The second gap of the optical superlattice −cos 2x − 3 cos 4x + 4 cos 8x

An atom on the infinite line has H = −d²/dx² + V with V = −cos 2x − 3 cos 4x + 4 cos 8x, of period π, in recoil units. Bound the gap between bands 2 and 3.

Bounds are rounded outwards (lower ones down, upper ones up). Percentages, and bounds on the gap for this V, come from the printed numbers.

V is even, so by Floquet theory gap n lies between the levels aₙ and bₙ that grow out of cos nx and sin nx. Here they are a₂ and b₂, of period π. Subdividing the period proves V ≥ v = −5.06, against −8 from the amplitudes alone.

a₂ is the second level among 1, cos 2x, cos 4x, …, where
V × 1 = −cos 2x − 3 cos 4x + 4 cos 8x
V cos 2x = −0.5 − 1.5 cos 2x − 0.5 cos 4x + 0.5 cos 6x + 2 cos 10x
V cos 4x = −1.5 − 0.5 cos 2x + 2 cos 4x − 0.5 cos 6x − 1.5 cos 8x + 2 cos 12x
Twice the mean of f(H − E)g, for f and g up to cos 4x, is the matrix

  [−2E, −1, −3]
  [−1, 2.5 − E, −0.5]
  [−3, −0.5, 18 − E]

At E = 2.686 its pivots in Gaussian elimination (exact in sign) are −5.37, 0.000150 and −5.73. As two are negative, min–max gives a₂ < 2.686. On the omitted waves H − E ≥ q² + v − E, where q ≥ 6 is the wave number. So the Schur complement is at least the matrix minus Σ uuᵀ/(q² + v − E), with u each wave's column of couplings. For the lower bound take E = 2.628:

omitted | u | denominator
cos 6x | (0, 0.5, −0.5) | 36 − 5.06 − 2.628 = 28.312
cos 8x | (4, 0, −1.5) | 64 − 5.06 − 2.628 = 56.312
cos 10x | (0, 2, 0) | 100 − 5.06 − 2.628 = 92.312
cos 12x | (0, 0, 2) | 144 − 5.06 − 2.628 = 136.312

The entries that change are
(1, 1): −5.256 − 16/56.312 ≈ −5.540131
(1, 3): −3 + 6/56.312 ≈ −2.893451
(2, 2): −0.128 − 0.25/28.312 − 4/92.312 ≈ −0.180161
(2, 3): −0.5 + 0.25/28.312 ≈ −0.491170
(3, 3): 15.372 − 0.25/28.312 − 2.25/56.312 − 4/136.312 ≈ 15.293869

The pivots become −5.54, 0.000340 and 14.0. As only one is negative, a₂ ≥ 2.628.

b₂ is the lowest level among sin 2x, sin 4x, sin 6x, …, where
V sin 2x = 1.5 sin 2x − 0.5 sin 4x − 3.5 sin 6x + 2 sin 10x
V sin 4x = −0.5 sin 2x − 2 sin 4x − 0.5 sin 6x − 1.5 sin 8x + 2 sin 12x
V sin 6x = −3.5 sin 2x − 0.5 sin 4x − 0.5 sin 8x − 1.5 sin 10x + 2 sin 14x
Up to sin 6x the matrix is

  [5.5 − E, −0.5, −3.5]
  [−0.5, 14 − E, −0.5]
  [−3.5, −0.5, 36 − E]

At E = 5.07 its pivots are 0.430, 8.35 and −0.0597. As one is negative, b₂ < 5.07. For the lower bound take E = 5.031:

omitted | u | denominator
sin 8x | (0, −1.5, −0.5) | 64 − 5.06 − 5.031 = 53.909
sin 10x | (2, 0, −1.5) | 100 − 5.06 − 5.031 = 89.909
sin 12x | (0, 2, 0) | 144 − 5.06 − 5.031 = 133.909
sin 14x | (0, 0, 2) | 196 − 5.06 − 5.031 = 185.909

The entries that change are
(1, 1): 0.469 − 4/89.909 ≈ 0.42451
(1, 3): −3.5 + 3/89.909 ≈ −3.46663
(2, 2): 8.969 − 2.25/53.909 − 4/133.909 ≈ 8.89739
(2, 3): −0.5 − 0.75/53.909 ≈ −0.51391
(3, 3): 30.969 − 0.25/53.909 − 2.25/89.909 − 4/185.909 ≈ 30.91782

The pivots become 0.425, 8.31 and 0.0652. As none is negative, b₂ ≥ 5.031.

So 2.345 ≤ b₂ − a₂ ≤ 2.442. With other numbers of waves in each sector:

waves | a₂ | b₂ | uncertainty/gap | time
2 | [2.628, 2.687] | [4.94, 5.48] | 25% | 3 ms
3 | [2.628, 2.686] | [5.031, 5.070] | 4.0% | 3 ms
4 | [2.628, 2.679] | [5.031, 5.069] | 3.7% | 3 ms
5 | [2.629, 2.672] | [5.03376, 5.03425] | 1.8% | 2 ms
6 | [2.6318328, 2.6318407] | [5.03376, 5.03413] | 0.016% | 2 ms
7 | [2.6318328, 2.6318400] | [5.0337792, 5.0337837] | 0.00049% | 2 ms

The gap therefore lies in [2.4019392, 2.4019509].

Perturbatively, a₂ − b₂ is about twice the amplitude for scattering from wave number −2 to 2. Keeping only forward steps:
−2 → 0 → 2: (−0.5)×(−0.5)/4 ≈ 0.0625
−2 → 2: −1.5
Twice their sum is about −2.88, which is 1.20 times the true value.

Changing one amplitude:

amplitude of cos 8x | a₂ − b₂
−4 | [−3.14, −3.13]
0 | [−2.78, −2.77]
2 | [−2.60, −2.59]
4 | [−2.41, −2.40]
8 | [−2.03, −2.02]
12 | [−1.68, −1.67]